Classical spins with off-diagonal, pseudo-dipolar and single-ion terms on the honeycomb lattice, with J₁, Γ₁, P₂ and A

The infinite honeycomb lattice consists of the integer points (x, y) with x − y not divisible by 3, with metric R² = x² + xy + y². Each site has a classical unit vector S in three dimensions, and each pair of class 1 has the energy J₁ S·S′ − Γ₁ n_αn_β(S_αS′_β + S_βS′_α) and each pair of class 2 has the energy P₂(n·S)(n·S′). For the separation (x, y) from S to S′, n is the shortest integer vector along (x + y, −x, −y), and α, β are the axes on which n is not zero. Each site adds A(S_x + S_y + S_z)².

class | R² | example | pairs per site
1 | 1 | (1,0) to (0,1) | 3/2
2 | 3 | (2,0) to (0,1) | 3

Bound the ground-state energy per site, E₀, for (J₁, Γ₁, P₂, A) = (−4, 6, 1, −3), (−2, 5, 1, 1), (−2, −3, 1, −1) and (1, −4, −1, 2).

Decimal bounds are rounded outwards (lower ones down, upper ones up). Gaps come from the printed bounds.

The Luttinger–Tisza method relaxes |S| = 1 on every site to ⟨|S|²⟩ = 1 on average. The energy is then a quadratic form in Fourier modes, so E₀ ≥ min λ(k), where λ is the lowest eigenvalue of Λ = ½ Σ M e^(ik·r), summed over the separations r from one sublattice to another, with M the matrix of a bond S·MS′ (and twice the single-ion matrix at r = 0). Here k·r = ux + vy, and the sublattices are those of (0,1) and (1,0). The nonzero upper entries are
Λ(1x,1x) = Λ(2x,2x) = P₂(cos(2u−v) + 4cos(u+v) + cos(u−2v)) + A
Λ(1x,1y) = Λ(2x,2y) = −P₂(2cos(2u−v) + 2cos(u+v) − cos(u−2v)) + A
Λ(1x,1z) = Λ(2x,2z) = P₂(cos(2u−v) − 2cos(u+v) − 2cos(u−2v)) + A
Λ(1x,2x) = Λ(1y,2y) = Λ(1z,2z) = (1/2)J₁(e^(i(u−v)) + e^(iv) + e^(−iu))
Λ(1x,2y) = Λ(1y,2x) = (1/2)Γ₁ e^(−iu)
Λ(1x,2z) = Λ(1z,2x) = (1/2)Γ₁ e^(iv)
Λ(1y,1y) = Λ(2y,2y) = P₂(4cos(2u−v) + cos(u+v) + cos(u−2v)) + A
Λ(1y,1z) = Λ(2y,2z) = −P₂(2cos(2u−v) − cos(u+v) + 2cos(u−2v)) + A
Λ(1y,2z) = Λ(1z,2y) = (1/2)Γ₁ e^(i(u−v))
Λ(1z,1z) = Λ(2z,2z) = P₂(cos(2u−v) + cos(u+v) + 4cos(u−2v)) + A

Symmetric points of the zone, with some exact eigenvalues, are:
k₁ = (0°, 0°): (6A − 3J₁ − 2Γ₁)/2, (3J₁ + 2Γ₁ + 6A)/2, (Γ₁ + 18P₂ − 3J₁)/2 (×2), (3J₁ − Γ₁ + 18P₂)/2 (×2)
k₂ = (120°, 0°): (−2Γ₁ − 9P₂)/2, (2Γ₁ − 9P₂)/2, and four more
k₃ = (120°, 60°): (−J₁ − Γ₁ − 18P₂)/2, (J₁ + Γ₁ − 18P₂)/2, and four more

For (−4, 6, 1, −3), the largest singular value of M is 10 in class 1 and 6 in class 2, and the single-ion term is at least −9, so term by term E₀ ≥ −(3/2)·10 − 3·6 − 9 = −42.
In floating point, λ = −9, −21/2, −10.2749 at the symmetric points. The least found is −10.7147, at k = (95.5°, 0°). A grid of N steps along each reciprocal period misses at most B(2π/N)²/8, where B sums bounds on Λ's second derivatives in those phases. With B = 30, the grids N = 8, 64, 8192 (refined only where needed, in interval arithmetic) have the least λ = −10.6894, −10.7147, −10.7147, and so prove E₀ ≥ −13.1, −10.751, −10.7148, in 0.7 s. The eigenvector there is elliptical, with axis ratio 0.27 on the first sublattice.
Coplanar spins, optimized in the 8-site cell with periods (3,0), (−2,4) (directions not listed), have energies per site, coupling by coupling, of (−1.7606, −1.3382, −1.7418, −5.8487) and E ≤ −10.6893. So −10.7148 ≤ E₀ ≤ −10.6893. Relative to the size of the upper bound, the gaps were 293% (terms) and 0.24% (Luttinger–Tisza).

For (−2, 5, 1, 1), the largest singular value of M is 7 in class 1 and 6 in class 2, and the single-ion term is at least 0, so term by term E₀ ≥ −(3/2)·7 − 3·6 = −57/2.
Here λ = 1, −19/2, −21/2 at the symmetric points. The least found is −21/2, at k₃. With B = 253/9, the grids N = 8, 64, 8192 each have the least λ = −21/2, and so prove E₀ ≥ −12.7, −10.534, −10.5001, in 0.1 s.
Collinear spins with periods (1,1), (3,−3), pointing along [0,1,−1] at (1,0), (0,1); [0,−1,1] at (2,0), (0,2), have energies (1, −5/2, −9, 0) and E = −21/2. So −10.5001 ≤ E₀ ≤ −21/2. The gaps were 171% (terms) and 0.00095% (Luttinger–Tisza, all from the grid and rounding).

For (−2, −3, 1, −1), the largest singular value of M is 5 in class 1 and 6 in class 2, and the single-ion term is at least −3, so term by term E₀ ≥ −(3/2)·5 − 3·6 − 3 = −57/2.
Here λ = −9, −15/2, −23/2 at the symmetric points. The least found is −23/2, at k₃. With B = 27, the grids N = 8, 64, 8192 each have the least λ = −23/2, and so prove E₀ ≥ −13.6, −11.533, −11.5001, in 0.1 s.
Collinear spins with periods (1,1), (3,−3), pointing along [0,−1,1] at (1,0), (2,0); [0,1,−1] at (0,1), (0,2), have energies (−1, −3/2, −9, 0) and E = −23/2. So −11.5001 ≤ E₀ ≤ −23/2. The gaps were 148% (terms) and 0.00087% (Luttinger–Tisza, all from the grid and rounding).

For (1, −4, −1, 2), the largest singular value of M is 5 in class 1 and 6 in class 2, and the single-ion term is at least 0, so term by term E₀ ≥ −(3/2)·5 − 3·6 = −51/2.
Here λ = −25/2, 1/2, −7.0887 at the symmetric points. The least found is −25/2, at k₁. With B = 242/9, the grids N = 8, 64, 8192 each have the least λ = −25/2, and so prove E₀ ≥ −14.6, −12.533, −12.5001.
Collinear spins with periods (1,1), (−1,2), pointing along [−1,1,0] at (1,0); [1,−1,0] at (0,1), have energies (−3/2, −2, −9, 0) and E = −25/2. So −12.5001 ≤ E₀ ≤ −25/2. The gaps were 104% (terms) and 0.00080% (Luttinger–Tisza, all from the grid and rounding).